Casimir inequalities for the spin-(1, 2) Heisenberg sawtooth chain

Each cell n ∈ ℤ has spins aₙ and bₙ of lengths 1 and 2 (ħ = 1), and

H = Σₙ [aₙ·bₙ + bₙ·aₙ₊₁ + 2 aₙ·aₙ₊₁].

Bound the ground-state energy per cell, e, in exact rationals by adding angular momenta.

Bounds and percentage ranges are rounded outwards (lower ends down, upper ends up), but a fraction's decimal after ≈ is rounded to the nearest. The gap and percentages come from the printed bounds.

Averaged over n, let x = ⟨aₙ·bₙ + bₙ·aₙ₊₁⟩/2 and y = ⟨aₙ·aₙ₊₁⟩, so that e = 2x + 2y. A block here is two groups of spins, with one coupling inside each and one between them. The pairs in a group of total length A add up to [A(A + 1) − Σs(s + 1)]/2, and groups of lengths A ≥ B have a scalar product in [−B(A + 1), AB]. A block's lowest level, averaged over its images under the lattice's symmetries, is a linear inequality on the means, and a linear program combines these.

Single bonds give x ≥ −3 and y ≥ −2, so e ≥ −6 − 4 = −10.

Blocks of three spins:
- With a₁ + a₂ of length 0, 1 or 2, 2 b₁·(a₁ + a₂) + 3 a₁·a₂ is at least 0 − 6 = −6, −6 − 3 = −9 or −12 + 3 = −9, so 4x + 3y ≥ −9 (the last optimum had −18).
- With a₁ + a₂ of length 0, 1 or 2, b₁·(a₁ + a₂) + 3 a₁·a₂ is at least 0 − 6 = −6, −3 − 3 = −6 or −6 + 3 = −3, so 2x + 3y ≥ −6 (was −12).
Then e = (1/3)(4x + 3y) + (1/3)(2x + 3y) ≥ −3 − 2 = −5. An optimal point is x = −3/2, y = −1. Such blocks of four, five or six gain nothing in x and y alone.

Bring in the uncoupled p = ⟨bₙ·bₙ₊₁⟩, q = ⟨aₙ·bₙ₊₁ + bₙ·aₙ₊₂⟩/2 and r = ⟨aₙ·aₙ₊₂⟩, which must cancel in the end:
- With a₁ + b₁ + b₂ + a₃ of length 0, 1, 2, 3, 4, 5 or 6, 4 a₂·(a₁ + b₁ + b₂ + a₃) + a₁·b₁ + a₁·b₂ + a₁·a₃ + b₁·b₂ + b₁·a₃ + b₂·a₃ is at least −8, −15, −17, −18, −18, −17 or −15, so 10x + 8y + p + 2q + r ≥ −18.
- With a₁ + b₁ and b₂ + a₃ of lengths (1, 1), (1, 2), (1, 3), (2, 1), (2, 2), (2, 3), (3, 1), (3, 2) or (3, 3), −5 (a₁ + b₁)·(b₂ + a₃) + 3 a₁·b₁ + 5 b₂·a₃ is at least −29, −24, −14, −28, −28, −23, −24, −29 or −29, so 8x − 5p − 10q − 5r ≥ −29.
Then e = (18/47)(2x + 3y) + (5/47)(10x + 8y + p + 2q + r) + (1/47)(8x − 5p − 10q − 5r) ≥ −108/47 − 90/47 − 29/47 = −227/47 ≈ −4.8298. An optimal point is x = −117/94, y = −55/47, p = 37/94, q = 289/188, r = 16/47.

All two-group blocks of up to six among seven consecutive spins (ordered a₁, b₁, a₂, …), with 9 unknowns, stay at −227/47. The uncoupled p, q and r were picked with hindsight, by trying subsets of the means in this program's certificate.

From above, take products of blocks in which two groups at full length are coupled to their least total spin. The projection theorem gives the moments, and a bond between blocks has their product. Periods of 1, 2, 3 and 4 cells were searched.
- Single spins, repeated every cell: point a₁ up and b₁ down. Then x = −2 and y = 1, so e ≤ −2.
- Pairs, repeated every cell: couple b₁ with a₁ to total spin 1, pointing up, so that ⟨a₁·b₁⟩ = −3, ⟨bᶻ₁⟩ = 3/2 and ⟨aᶻ₁⟩ = −1/2. Then x = (−3 − 3/4)/2 = −15/8 and y = 1/4, so e ≤ −13/4 = −3.25.
- Up to five spins: nothing lower was found.

Numerically, locally translation-invariant density matrices on 6 spins certify e ≥ −4.110 (1 s for the best cluster tried), and a matrix-product state of bond dimension 32 certifies e ≤ −3.974 (2 s). The gap between the rational bounds −227/47 and −13/4 is 1.58, about 40% of |e| ≈ 3.974. By the numerical bounds, the rational lower bound's own error is 45 to 55% of that gap.

The matrix-product state has x = −1.476, y = −0.511, p = 0.061, q = 0.957 and r = −0.150 (uncertified). Its excess over −227/47 is the sum of each inequality's slack times its multiplier:

inequality | slack | multiplier | product
2x + 3y ≥ −6 | 1.515 | 18/47 | 0.580
10x + 8y + p + 2q + r ≥ −18 | 0.977 | 5/47 | 0.104
8x − 5p − 10q − 5r ≥ −29 | 8.067 | 1/47 | 0.172

These products, from the rounded means, add up to 0.856.

With coupling J on the y bonds, e = 2x + Jy. Keep to coupled pairs. Other blocks then matter too:
- a₂·(b₁ + b₂) ≥ −1×(4 + 1), so x ≥ −5/2.
- a₂·(a₁ + a₃) ≥ −1×(2 + 1), so y ≥ −3/2.

J | optimal x, y | e ≥
0 to 3/2 | −5/2, 1/3 | −5 + (1/3)J
3/2 to 3 | −3/2, −1 | −3 − J
3 to 4 | −3/4, −3/2 | −3/2 − (3/2)J